The transverse-field Ising model on an 8-site fragment of the face-centred cubic lattice, at Γ = 1

With Pauli matrices on 8 sites, H = C − Γ Σ Xᵢ and C = Σ J ZᵢZⱼ over 15 bonds:
J = 1 on 1–2, 1–3, 1–4, 2–4, 2–5, 2–6, 3–4, 3–6, 4–6, 5–6, 5–7, 5–8, 6–7, 6–8, 7–8
Bound the lowest energy E₀.

Bounds are rounded outwards (lower ones down, upper ones up), and the values g(b) are rounded down before they are summed. Errors come from the printed bounds.

C is least, −7, in 4 configurations, such as {1,5,6} down, which frustrates 2–4, 3–4, 5–6, 7–8. So −7 − 8×1 = −15 ≤ E₀ ≤ −8, the energy with every X = 1. Give each site half of its bonds' energy, of size at most ½Σ|J|. Xᵢ anticommutes with that, so E₀ ≥ −4×√(1² + 1.5²) − 3×√(1² + 2²) − √(1² + 3²) ≥ −17.082. That ignores frustration. Sharing out only 0.25C, and bounding the rest by C's minimum, E₀ ≥ −0.75×7 − 4×√(1² + 0.375²) − 3×√(1² + 0.5²) − √(1² + 0.75²) ≥ −14.127.

No off-diagonal element is positive, so E₀ ≥ min Hψ/ψ over configurations, for any ψ > 0 (Barta). Take ψ = r^(C/2) with r = 0.734. If flipping site i raises C by 2bᵢ, then Hψ/ψ = Σ g(bᵢ) with g(b) = −b/2 − 0.734ᵇ, which is at least −3.157 at b = 6, −2.291 at 4, −1.896 at 3, −1.539 at 2, −1.234 at 1, −1 at 0, −0.863 at −1, −0.857 at −2, −1.029 at −3, −1.446 at −4, −3.395 at −6. The worst configuration at each value of C:
C | configurations | down spins of the worst | Hψ/ψ
−7 | 4 | {1,5,6} | g(4) + g(3) + 2g(2) + 3g(1) + g(0) ≥ −11.967
−5 | 28 | {2,3,7} | g(4) + 2g(3) + g(1) + 3g(0) + g(−1) ≥ −11.18
−3 | 52 | {1,6} | g(6) + g(3) + g(1) + 2g(0) + 2g(−1) + g(−2) ≥ −10.87
−1 | 62 | {5,6} | g(4) + g(2) + 2g(1) + g(0) + g(−1) + g(−2) + g(−3) ≥ −10.047
1 | 52 | {2,3} | g(4) + g(3) + g(1) + g(0) + 2g(−2) + 2g(−3) ≥ −10.193
3 | 20 | {1,7} | 2g(3) + 2g(−1) + 3g(−2) + g(−4) ≥ −9.535
5 | 12 | {1,4} | g(2) + 2g(1) + g(0) + 2g(−3) + 2g(−4) ≥ −9.957
7 | 16 | {4} | g(4) + 2g(−1) + g(−2) + 2g(−3) + 2g(−4) ≥ −9.824
9 | 8 | {1} | g(3) + g(−1) + 2g(−2) + 2g(−3) + g(−4) + g(−6) ≥ −11.372
15 | 2 | {} | 4g(−3) + 3g(−4) + g(−6) ≥ −11.849
So Barta's bound is E₀ ≥ −11.967.

The eigenvector certifies −10.43869 ≤ E₀ ≤ −10.43868. It has mean X ≈ 0.75, and weight ≈ 0.31 on the 4 minima of C. Optimized Barta and Rayleigh bounds, with sizes counted after symmetry, and errors from that upper end relative to the 2.43868 that it gains below −8:
  log ψ ∝ C (1 parameter): −11.959 (62%) and −10.236 (8.3%)
  a weight per bond (13 parameters): −11.130 (28%) and −10.338 (4.1%)
  + ZᵢZⱼ at distance 2 (21 parameters): −10.670 (9.5%) and −10.426 (0.52%)
  + all ZᵢZⱼ (22 parameters): −10.642 (8.3%) and −10.4306 (0.33%)
  + any function of each bᵢ (35 parameters): −10.523 (3.5%) and −10.4356 (0.13%)
Minimizing ⟨H⟩ subject only to ⟨O†O⟩ ≥ 0 needs no enumeration. It gives −10.780 (14%; 73 moments) with O spanned by 1 and single Paulis, −10.780 (14%; 178 moments) with bond ZZ too and −10.4483 (0.39%; 1058 moments, 1 s) with all bond strings.

The two simple lower bounds at other fields, each retuned, with wC shared out among the sites and the rest bounded by C's minimum:
Γ | w | anticommutation ≥ | r | Barta ≥ | E₀ ≤
0.25 | 0.05 | −8.80 | 0.552 | −7.89 | −7.39
3 | 0.8 | −28.37 | 0.869 | −26.04 | −24.99
10 | 1 | −81.49 | 0.9536 | −80.74 | −80.34